A Coulomb centre in an anisotropic trap

(a) A particle in three dimensions has H = p₁² + p₂² + (9/4)p₃² − 2/r + x² + z²/4, with ħ = 1 and momenta p₁, p₂, p₃ along x, y, z. Enclose its lowest energy E₀.
(b) As in (a), with H = p₁² + p₂² + (9/4)p₃² − 2/r + x² + z².
(c) As in (a), with H = p₁² + p₂² + (9/4)p₃² − 2/r + x² + 4z².

Bounds are rounded outwards (lower ones down, upper ones up). Gaps and percentages come from the rounded numbers as printed.

(a) Split the coefficient of pᵢ² as sᵢ² + tᵢ². Expanding Σ‖(sᵢ∂ᵢ + κxᵢ/r)ψ‖² ≥ 0 gives Σsᵢ²pᵢ² ≥ (κ/r)Σsᵢ(1 − xᵢ²/r²) − κ², and the last sum is at least that of the two smallest sᵢ, so κ can be set to cancel the Coulomb term. The rest of each kinetic term goes to the trap, as t²p² + w²x² ≥ tw.

All of the kinetic energy: s = (1, 1, 3/2) needs κ = 2/(1 + 1) = 1, so E₀ ≥ −1.

One share for all axes: s = (12/13, 12/13, 18/13) leaves t = (5/13, 5/13, 15/26), and needs κ = 2/(12/13 + 12/13) = 13/12, so E₀ ≥ −169/144 + 5/13 + 15/52 = −937/1872 > −0.51.

A share for each axis: s = (4/5, 1, 9/10) leaves t = (3/5, 0, 6/5), and needs κ = 2/(4/5 + 9/10) = 20/17, so E₀ ≥ −400/289 + 3/5 + 3/5 = −266/1445 > −0.19.

A radial state sees the averages over the axes, (17/12)(−∇² + V) with V = 5r²/17 − 24/(17r); call the bracket's lowest level ε. Take ψ = (1 + 4r/3)φ with φ = e^(−5r/3), so that ψ′/φ = −20r/9 − 1/3. Averaging over the normalized φ², ⟨rⁿ⁺¹⟩/⟨rⁿ⟩ = 3(n + 3)/10, so ⟨1/r⟩ = 5/3, ⟨r⟩ = 9/10, ⟨r²⟩ = 27/25, ⟨r³⟩ = 81/50 and ⟨r⁴⟩ = 729/250. Then
  norm = ⟨16r²/9 + 8r/3 + 1⟩ = 48/25 + 12/5 + 1 = 133/25
  kinetic = ⟨400r²/81 + 40r/27 + 1/9⟩ = 16/3 + 4/3 + 1/9 = 61/9
  potential = ⟨80r⁴/153 + 40r³/51 + 5r²/17 − 128r/51 − 64/17 − 24/(17r)⟩ = 648/425 + 108/85 + 27/85 − 192/85 − 64/17 − 40/17 = −2237/425
and ε ≤ (61/9 − 2237/425)/(133/25) = 5792/20349 < 0.29. Hence, from the unrounded value, E₀ ≤ (17/12)ε ≤ 1448/3591 < 0.41.

So −0.19 ≤ E₀ ≤ 0.41, a gap of 35% of the kinetic energy (1.70). Numerically (uncertified) E₀ ≈ 0.143. On the same scale the lower bounds −1.00, −0.51 and −0.19 miss it by 67%, 38% and 20%, and the upper by 16%.

(b) All of the kinetic energy: s = (1, 1, 3/2) needs κ = 2/(1 + 1) = 1, so E₀ ≥ −1.

One share for all axes: s = (4/5, 4/5, 6/5) leaves t = (3/5, 3/5, 9/10), and needs κ = 2/(4/5 + 4/5) = 5/4, so E₀ ≥ −25/16 + 3/5 + 9/10 = −1/16 > −0.07.

A share for each axis: s = (4/5, 1, 9/10) leaves t = (3/5, 0, 6/5), and needs κ = 2/(4/5 + 9/10) = 20/17, so E₀ ≥ −400/289 + 3/5 + 6/5 = 601/1445 > 0.41.

A radial state sees the averages over the axes, (17/12)(−∇² + V) with V = 8r²/17 − 24/(17r); call the bracket's lowest level ε. Take ψ = (1 + 2r)φ with φ = e^(−2r), so that ψ′/φ = −4r. Averaging over the normalized φ², ⟨rⁿ⁺¹⟩/⟨rⁿ⟩ = (n + 3)/4, so ⟨1/r⟩ = 2, ⟨r⟩ = 3/4, ⟨r²⟩ = 3/4, ⟨r³⟩ = 15/16 and ⟨r⁴⟩ = 45/32. Then
  norm = ⟨4r² + 4r + 1⟩ = 3 + 3 + 1 = 7
  kinetic = ⟨16r²⟩ = 12
  potential = ⟨32r⁴/17 + 32r³/17 + 8r²/17 − 96r/17 − 96/17 − 24/(17r)⟩ = 45/17 + 30/17 + 6/17 − 72/17 − 96/17 − 48/17 = −135/17
and ε ≤ (12 − 135/17)/7 = 69/119 < 0.58. Hence, from the unrounded value, E₀ ≤ (17/12)ε ≤ 23/28 < 0.83.

So 0.41 ≤ E₀ ≤ 0.83, a gap of 20% of the kinetic energy (2.15). Numerically (uncertified) E₀ ≈ 0.676. On the same scale the lower bounds −1.00, −0.07 and 0.41 miss it by 78%, 35% and 12%, and the upper by 7.2%.

(c) All of the kinetic energy: s = (1, 1, 3/2) needs κ = 2/(1 + 1) = 1, so E₀ ≥ −1.

One share for all axes: s = (4/5, 4/5, 6/5) leaves t = (3/5, 3/5, 9/10), and needs κ = 2/(4/5 + 4/5) = 5/4, so E₀ ≥ −25/16 + 3/5 + 9/5 = 67/80 > 0.83.

A share for each axis: s = (4/5, 1, 9/10) leaves t = (3/5, 0, 6/5), and needs κ = 2/(4/5 + 9/10) = 20/17, so E₀ ≥ −400/289 + 3/5 + 12/5 = 467/289 > 1.61.

A radial state sees the averages over the axes, (17/12)(−∇² + V) with V = 20r²/17 − 24/(17r); call the bracket's lowest level ε. The state ψ = e^(−a²r²/2) has ⟨rⁿ⁺²⟩/⟨rⁿ⟩ = (n + 3)/(2a²) and ⟨r⟩ = 2/(√π·a), and kinetic energy 3a²/2. So ⟨−∇² + V⟩ = 3a²/2 + 30/(17a²) − 48a/(17√π), which has a minimum near a = 1.20, and a = 5/4 gives ε ≤ 75/32 + 96/85 − 60/(17√π) < 1.49. Hence, from the unrounded value, E₀ ≤ (17/12)ε ≤ 3149/640 − 5/√π < 2.10.

So 1.61 ≤ E₀ ≤ 2.10, a gap of 16% of the kinetic energy (3.02). Numerically (uncertified) E₀ ≈ 1.922. On the same scale the lower bounds −1.00, 0.83 and 1.61 miss it by 97%, 36% and 10%, and the upper by 5.9%.